Exact dimer ground states of a spin-½ chain with two dimers and a lone spin per cell

Each cell n ∈ ℤ has spins aₙ, bₙ, cₙ, dₙ and fₙ of length ½ (ħ = 1), in that order. With Tₙ = aₙ + bₙ and Uₙ = cₙ + dₙ,

H = D + λV, D = Σₙ [0.5 Tₙ² + 0.5 Uₙ²], V = Σₙ [dₙ·Tₙ₊₁ + cₙ·Tₙ + aₙ·Uₙ + fₙ·Uₙ].

Singlets on these dimers have energy 0. Bracket the range −λ₋ ≤ λ ≤ λ₊ in which no state is lower.

Bounds are rounded outwards (lower ones down, upper ones up). Percentages come from the printed bounds.

If C is a spin, or a sum of spins, outside a dimer of total spin T, and has length at most ℓ, then −r T²/2 ≤ C·T ≤ ℓ T²/2, with r = 1 for ℓ = ½ and ℓ + 1 otherwise, the triplet being the worst case. H ≥ 0 as long as each dimer's term in D pays for its terms in λV.

For λ > 0, the terms of V, grouped by dimer, obey (dₙ₋₁ + cₙ)·Tₙ ≥ −2 Tₙ²/2 and (aₙ + fₙ)·Uₙ ≥ −2 Uₙ²/2, so λ₊ ≥ 1/2. H is also the sum of the translates of

0.2 T₁² + 0.3 T₂² + 0.5 U₁² + λ[d₁·T₂ + 0.6 c₁·T₁ + 0.4 c₂·T₂ + a₁·U₁ + f₁·U₁],

which on a₁…c₂ first turns negative at |λ| = 0.5356 for total spin 0, 0.5359 for 1, 0.6859 for 2 and 2.3705 for 3 (and no sooner for any other), so λ₊ ≥ 0.535.

Any state with ⟨λV⟩ < 0 wins once |λ| > ⟨D⟩/|⟨V⟩|. Trial states that gained little or nothing are left out. As a product state that repeats every cell, couple a₁ with c₁ to a singlet, so that ⟨a₁·c₁⟩ = −3/4; couple f₁ + b₂ (spin 1) with d₁ to total spin ½, pointing up, so that, for example, ⟨d₁·f₁⟩ = −1/2, ⟨fᶻ₁⟩ = 1/3 and ⟨dᶻ₁⟩ = −1/6. Per cell this has ⟨D⟩ = 3/2 and ⟨V⟩ = −5/2, so λ₊ ≤ 3/5. The best state of a finite run, with singlets and unpolarized lone spins elsewhere, gives λ₊ ≤ 0.5708 on c₁…f₂ (total spin 0) and 0.5540 on a₁…f₂ (0). Matrix-product states of bond dimension χ give λ₊ ≤ 1.1917/2.1704 ≤ 0.5491 (χ = 8) and 1.1574/2.1109 ≤ 0.5483 (χ = 16). Sharing each term among its copies in a cluster, equally or optimally, gives these lower bounds on λ₊:

best cluster tried of each length | equal shares | optimized | short of 0.5483 by | time
a₁…b₂ | 0.4999 | 0.5349 | 2.4% | 0.03 s
a₁…c₂ | 0.481 | 0.535 | 2.4% | 0.05 s
a₁…d₂ | 0.433 | 0.537 | 2.1% | 0.09 s
d₁…c₃ | 0.4999 | 0.537 | 2.1% | 0.2 s
d₁…d₃ | 0.389 | 0.5388 | 1.7% | 0.7 s
a₁…b₃ | 0.475 | 0.5418 | 1.2% | 3 s

So 0.5418 ≤ λ₊ ≤ 0.5483. The lower bound comes from the row a₁…b₃, and the upper from the state with χ = 16, by separate certificates that are not printed.

For λ < 0, the terms of −V, grouped by dimer, obey −(dₙ₋₁ + cₙ)·Tₙ ≥ −Tₙ²/2 and −(aₙ + fₙ)·Uₙ ≥ −Uₙ²/2, so λ₋ ≥ 1.

As a product state that repeats every cell, point a₁, b₁, c₁, d₁, f₁ up. Per cell this has ⟨D⟩ = 2 and ⟨V⟩ = 2, so λ₋ ≤ 1. So λ₋ = 1 exactly.